A Delsarte–Yudin test of the tensor product of simplices with 3 and 3 vertices as a ground state of 1/r² on S³

N = 9 classical particles lie on the unit sphere in ℝ⁴, and r is the chord between two. The energy E sums 1/r² over all 36 pairs, and E₀ is its minimum. The candidate is the tensor products of unit vectors to the vertices of regular simplices of 3 and 3 points.

Bounds are rounded outwards (lower ones down, upper ones up). Unlike other decimals, differences from a bound (also as percentages) use its printed value.

Inner products multiply. Changing a factor contributes −1/2 and −1/2 respectively, in 2 and 2 ways.

With t = x·y = 1 − r²/2, a pair has f(t) = 1/(2 − 2t). The zonal polynomials of S³ are P₁ = t, P₂ = (4t² − 1)/3, P₃ = 2t³ − t, P₄ = (16t⁴ − 12t² + 1)/5, … Decimals are calculated from unrounded values, and then rounded.
t | partners n | f | P₂ | P₃ | P₄
−1/2 | 4 | 1/3 | 0 | 1/4 | −1/5
1/4 | 4 | 2/3 | −1/4 | −7/32 | 1/16
So E/N = ½ Σ n f = 2. The candidate's structure factors S_k = 1 + Σ n P_k are S₁ = 0, S₂ = 0, S₃ = 9/8, S₄ = 9/20, so it's a 2-design. Any configuration's S_k are sums of squares, and for h = Σ c_k P_k,
2E/N = 9c₀ − h(1) + Σ n (f − h) + Σ_(k≥1) c_k S_k.
A bound needs h ≤ f and c₁, c₂, … ≥ 0.

Interpolating f at its own −1/2, −1/2, 1/4, 1/4 gives Newton coefficients 1/3, 2/9, 8/27, 32/81, and h = 52/81 + (58/81) P₁ + (4/9) P₂ + (16/81) P₃. It proves E₀/N ≥ 1.8888, and misses the candidate by (c₃S₃)/2 ≈ 0.111.

In an ideal 3-design, the 8 partners would have Σt = −1, Σt² = 5/4, Σt³ = −1. Gauss quadrature puts them at the roots of 16t² + 12t − 1, that is at −0.8257, 0.0757, with weights 1.78, 6.22. Let h touch f nearby. The divided differences of f at −2/3, −2/3, 0, 0 are
order 0: 3/10, 3/10, 1/2, 1/2
order 1: 9/50, 3/10, 1/2
order 2: 9/50, 3/10
order 3: 9/50
Newton's products expand as
t + 2/3 = 2/3 + P₁
(t + 2/3)² = 25/36 + (4/3) P₁ + (3/4) P₂
(t + 2/3)²t = 1/3 + (17/18) P₁ + P₂ + (1/2) P₃
So h = 121/200 + (59/100) P₁ + (63/200) P₂ + (9/100) P₃. The slack f − h = (9/50)(t + 2/3)²t²/(1 − t) is nonnegative on [−1, 1). Hence E₀/N ≥ (9c₀ − h(1))/2 = (9 × 121/200 − 8/5)/2, and
1.9225 ≤ E₀/N ≤ 2.0000.

These bounds differ by 0.0775, which is 3.9% of the 2.00 saved over random positions. Of the slack, 2.2% comes from t = −1/2, 32.5% from t = 1/4 and 65.3% from S₃. The candidate is not a ground state: numerical descent reaches a verified E/N ≤ 1.9445, which is below the candidate's E/N by 0.0555, or 72% of the gap. So 1.9225 ≤ E₀/N ≤ 1.9445.

Lower degrees give 1.77 (degree 1, contacts at −0.125) and 1.907 (degree 2, contacts at −1, 0.036).